Bounding H² instead of H: a multi-spin Ising model in a transverse field on two triangles that share a side

Each site has a spin ½ with Pauli matrices X, Y, Z, and a string is a product of these. Enclose the lowest eigenvalue E₀ of
  (a) H = 2Z₁Z₂Z₃ + 2Z₂Z₃Z₄ − X₁ − X₂ − X₃ − X₄
  (b) H = 3Z₁Z₂Z₃ + 3Z₂Z₃Z₄ − 3X₁ − X₂ − X₃ − 3X₄
  (c) H = −Z₁Z₂Z₃ − Z₂Z₃Z₄ − X₁ − X₂ − X₃ − X₄

Bounds are rounded outwards (lower ones down, upper ones up). Percentages come from the rounded numbers as printed.

(a) A sum Σ aP of mutually anticommuting strings squares to Σ a², so it is at least −√(Σ a²). Splitting the terms into such groups,
  −X₃ + 2Z₁Z₂Z₃ ≥ −√(1 + 4) = −√5
  −X₄ + 2Z₂Z₃Z₄ ≥ −√(1 + 4) = −√5
  −X₁ − X₂ ≥ −2 (term by term)
and E₀ ≥ −2 − 2√5 ≥ −6.4722.

In H², only commuting pairs leave cross terms:
  2(2Z₁Z₂Z₃)(2Z₂Z₃Z₄) = 8Z₁Z₄
  2(2Z₁Z₂Z₃)(−X₄) = −4Z₁Z₂Z₃X₄
  2(2Z₂Z₃Z₄)(−X₁) = −4X₁Z₂Z₃Z₄
  2(−X₁)(−X₂) = 2X₁X₂
  2(−X₁)(−X₃) = 2X₁X₃
  2(−X₁)(−X₄) = 2X₁X₄
  2(−X₂)(−X₃) = 2X₂X₃
  2(−X₂)(−X₄) = 2X₂X₄
  2(−X₃)(−X₄) = 2X₃X₄
So H² = 12 + 8Z₁Z₄ − 4Z₁Z₂Z₃X₄ − 4X₁Z₂Z₃Z₄ + 2X₁X₂ + 2X₁X₃ + 2X₁X₄ + 2X₂X₃ + 2X₂X₄ + 2X₃X₄.

Grouping again,
  2X₁X₄ − 4X₁Z₂Z₃Z₄ ≤ √(4 + 16) = 2√5
  2X₃X₄ − 4Z₁Z₂Z₃X₄ + 8Z₁Z₄ ≤ √(4 + 16 + 64) = 2√21
  2X₁X₂ + 2X₁X₃ + 2X₂X₃ + 2X₂X₄ ≤ 8 (term by term)
Thus H² ≤ 20 + 2√5 + 2√21 and E₀ ≥ −5.7998.

For an upper bound, start from the state with X₁ = X₂ = X₃ = X₄ = 1. With c = cos θ and s = sin θ, U = exp(iθG/2) has U†PU = cP + i·sPG if P anticommutes with G. Apply U in turn for
  G = Z₂Z₃Y₄, c₁ = 4/5, s₁ = −3/5
  G = Y₁Z₂Z₃, c₂ = 4/5, s₂ = −3/5
Only products of the fixed strings have nonzero means in the starting state, so ⟨Z₁Z₂Z₃⟩ = s₂ = −3/5, ⟨Z₂Z₃Z₄⟩ = s₁ = −3/5, ⟨X₁⟩ = c₂ = 4/5, ⟨X₂⟩ = ⟨X₃⟩ = c₁c₂ = 16/25, ⟨X₄⟩ = c₁ = 4/5. This gives ⟨H⟩ = 2·(−3/5) + 2·(−3/5) − 4/5 − 16/25 − 16/25 − 4/5 = −5.28.

Hence −5.7998 ≤ E₀ ≤ −5.28, a gap of 9.8% of the trial energy's depth below the spectrum's mean (at 0). Numerically (uncertified) E₀ ≈ −5.3627, so the lower bound has 84% of the slack.

(b) Grouping the terms,
  −3X₁ + 3Z₁Z₂Z₃ ≥ −√(9 + 9) = −3√2
  −3X₄ + 3Z₂Z₃Z₄ ≥ −√(9 + 9) = −3√2
  −X₂ − X₃ ≥ −2 (term by term)
and E₀ ≥ −2 − 6√2 ≥ −10.4853.

The cross terms are
  2(3Z₁Z₂Z₃)(3Z₂Z₃Z₄) = 18Z₁Z₄
  2(3Z₁Z₂Z₃)(−3X₄) = −18Z₁Z₂Z₃X₄
  2(3Z₂Z₃Z₄)(−3X₁) = −18X₁Z₂Z₃Z₄
  2(−3X₁)(−X₂) = 6X₁X₂
  2(−3X₁)(−X₃) = 6X₁X₃
  2(−3X₁)(−3X₄) = 18X₁X₄
  2(−X₂)(−X₃) = 2X₂X₃
  2(−X₂)(−3X₄) = 6X₂X₄
  2(−X₃)(−3X₄) = 6X₃X₄
So H² = 38 + 18Z₁Z₄ − 18Z₁Z₂Z₃X₄ − 18X₁Z₂Z₃Z₄ + 6X₁X₂ + 6X₁X₃ + 18X₁X₄ + 2X₂X₃ + 6X₂X₄ + 6X₃X₄.

Grouping again,
  18X₁X₄ − 18X₁Z₂Z₃Z₄ ≤ √(324 + 324) = 18√2
  6X₃X₄ − 18Z₁Z₂Z₃X₄ + 18Z₁Z₄ ≤ √(36 + 324 + 324) = 6√19
  6X₁X₂ + 6X₁X₃ + 2X₂X₃ + 6X₂X₄ ≤ 20 (term by term)
Thus H² ≤ 58 + 18√2 + 6√19 and E₀ ≥ −10.4695.

For an upper bound, start from the state with X₁ = X₂ = X₃ = X₄ = 1. Apply U in turn for
  G = Z₁Y₂Z₃, c₁ = 15/17, s₁ = −8/17
  G = Z₂Z₃Y₄, c₂ = 15/17, s₂ = −8/17
Then ⟨Z₁Z₂Z₃⟩ = s₁ = −8/17, ⟨Z₂Z₃Z₄⟩ = s₂ = −8/17, ⟨X₁⟩ = c₁ = 15/17, ⟨X₂⟩ = ⟨X₃⟩ = c₁c₂ = 225/289, ⟨X₄⟩ = c₂ = 15/17. This gives ⟨H⟩ = 3·(−8/17) + 3·(−8/17) − 3·(15/17) − 225/289 − 225/289 − 3·(15/17) = −2796/289 ≤ −9.6747.

Hence −10.4695 ≤ E₀ ≤ −9.6747, a gap of 8.2% of the trial energy's depth below the spectrum's mean (at 0). Numerically E₀ ≈ −9.7280, so the lower bound has 93% of the slack.

(c) Grouping the terms,
  −X₃ − Z₁Z₂Z₃ ≥ −√(1 + 1) = −√2
  −X₄ − Z₂Z₃Z₄ ≥ −√(1 + 1) = −√2
  −X₁ − X₂ ≥ −2 (term by term)
and E₀ ≥ −2 − 2√2 ≥ −4.8285.

The cross terms are
  2(−Z₁Z₂Z₃)(−Z₂Z₃Z₄) = 2Z₁Z₄
  2(−Z₁Z₂Z₃)(−X₄) = 2Z₁Z₂Z₃X₄
  2(−Z₂Z₃Z₄)(−X₁) = 2X₁Z₂Z₃Z₄
  2(−X₁)(−X₂) = 2X₁X₂
  2(−X₁)(−X₃) = 2X₁X₃
  2(−X₁)(−X₄) = 2X₁X₄
  2(−X₂)(−X₃) = 2X₂X₃
  2(−X₂)(−X₄) = 2X₂X₄
  2(−X₃)(−X₄) = 2X₃X₄
So H² = 6 + 2Z₁Z₄ + 2Z₁Z₂Z₃X₄ + 2X₁Z₂Z₃Z₄ + 2X₁X₂ + 2X₁X₃ + 2X₁X₄ + 2X₂X₃ + 2X₂X₄ + 2X₃X₄.

Grouping again,
  2X₁X₄ + 2X₁Z₂Z₃Z₄ ≤ √(4 + 4) = 2√2
  2X₃X₄ + 2Z₁Z₂Z₃X₄ + 2Z₁Z₄ ≤ √(4 + 4 + 4) = 2√3
  2X₁X₂ + 2X₁X₃ + 2X₂X₃ + 2X₂X₄ ≤ 8 (term by term)
Thus H² ≤ 14 + 2√2 + 2√3 and E₀ ≥ −4.5048.

For an upper bound, start from the state with X₁ = X₂ = X₃ = X₄ = 1. Apply U in turn for
  G = Z₂Z₃Y₄, c₁ = 24/25, s₁ = 7/25
  G = Y₁Z₂Z₃, c₂ = 24/25, s₂ = 7/25
Then ⟨Z₁Z₂Z₃⟩ = s₂ = 7/25, ⟨Z₂Z₃Z₄⟩ = s₁ = 7/25, ⟨X₁⟩ = c₂ = 24/25, ⟨X₂⟩ = ⟨X₃⟩ = c₁c₂ = 576/625, ⟨X₄⟩ = c₁ = 24/25. This gives ⟨H⟩ = −7/25 − 7/25 − 24/25 − 576/625 − 576/625 − 24/25 = −4.3232.

Hence −4.5048 ≤ E₀ ≤ −4.3232, a gap of 4.2% of the trial energy's depth below the spectrum's mean (at 0). Numerically E₀ ≈ −4.3402, so the lower bound has 91% of the slack.